Energy bounds for the spin-1 Heisenberg chain with random bonds

An infinite chain has spins Sₙ of length 1 (ħ = 1). A bond of type A adds Sₙ·Sₙ₊₁ to H, and one of type B adds −Sₙ·Sₙ₊₁. Each bond is independently A with probability 1/2. Bound the ground-state energy per site, e.

Bounds are rounded outwards (lower ones down, upper ones up). Gaps and percentages come from the printed numbers.

Share each term equally among the windows of three spins that hold it. H is the sum of the windows' operators, so e is at least the mean of their lowest levels.

bonds | frequency | operator | lowest level
AA | 1/4 | 0.5 S₁·S₂ + 0.5 S₂·S₃ | −1.5
AB | 1/4 | 0.5 S₁·S₂ − 0.5 S₂·S₃ | −√7/2 ≈ −1.3229
BA | 1/4 | −0.5 S₁·S₂ + 0.5 S₂·S₃ | −√7/2 ≈ −1.3229
BB | 1/4 | −0.5 S₁·S₂ − 0.5 S₂·S₃ | −1

So e ≥ −1.2865.

On four spins equal shares give −1.2765. Shares may depend on the word, if they still add up along the chain. These optimized and rounded ones do better:

bonds | frequency | operator | lowest level
AAA | 1/8 | 0.3 S₁·S₂ + 0.4 S₂·S₃ + 0.3 S₃·S₄ | −1.5170
AAB | 1/8 | 0.3 S₁·S₂ + 0.6 S₂·S₃ − 0.4 S₃·S₄ | −1.7011
ABA | 1/8 | 0.1 S₁·S₂ − 0.2 S₂·S₃ + 0.1 S₃·S₄ | −√7/5 ≈ −0.5292
ABB | 1/8 | 0.1 S₁·S₂ − 0.4 S₂·S₃ − 0.2 S₃·S₄ | −0.7449
BAA | 1/8 | −0.4 S₁·S₂ + 0.6 S₂·S₃ + 0.3 S₃·S₄ | −1.7011
BAB | 1/8 | −0.4 S₁·S₂ + 0.8 S₂·S₃ − 0.4 S₃·S₄ | −4√7/5 ≈ −2.1166
BBA | 1/8 | −0.2 S₁·S₂ − 0.4 S₂·S₃ + 0.1 S₃·S₄ | −0.7449
BBB | 1/8 | −0.2 S₁·S₂ − 0.6 S₂·S₃ − 0.2 S₃·S₄ | −1

So e ≥ −1.2569.

From above, cut the chain into blocks in symmetrized ground states, so that cut bonds average to zero. For example, open blocks have ground energies −2.000 for A, −1.000 for B, −4.646 for AAA, −3.871 for AAB, −4.459 for ABA, −3.602 for ABB, −3.585 for BAB and −3.000 for BBB. Cuts chosen from left to right, each after seeing the bonds of the longest allowed block and the next bond, give e ≤ −0.777 for blocks of up to 2 spins, −0.980 for 4, −1.054 for 6 and −1.092 for 8.

In the optimized lower bounds below, each window may pass to the next any operator on their common spins, which can beat the shares printed above. A gap is the distance to −1.092, as a fraction of |e| ≈ 1.092.

spins | words | equal shares | gap | optimized | gap | time
3 | 4 | −1.2865 | 18% | −1.2865 | 18% | 0.2 s
4 | 8 | −1.2765 | 17% | −1.250 | 14% | 0.7 s
5 | 16 | −1.249 | 14% | −1.226 | 12% | 3 s

Hence −1.226 ≤ e ≤ −1.092. The lower bound comes from the optimized windows of five spins in this table, by a separate certificate that is not printed. As an uncertified estimate, a matrix-product state on a typical sample of 1500 bonds has −1.198 per site, which suggests that roughly 79% of this gap is the upper bound's.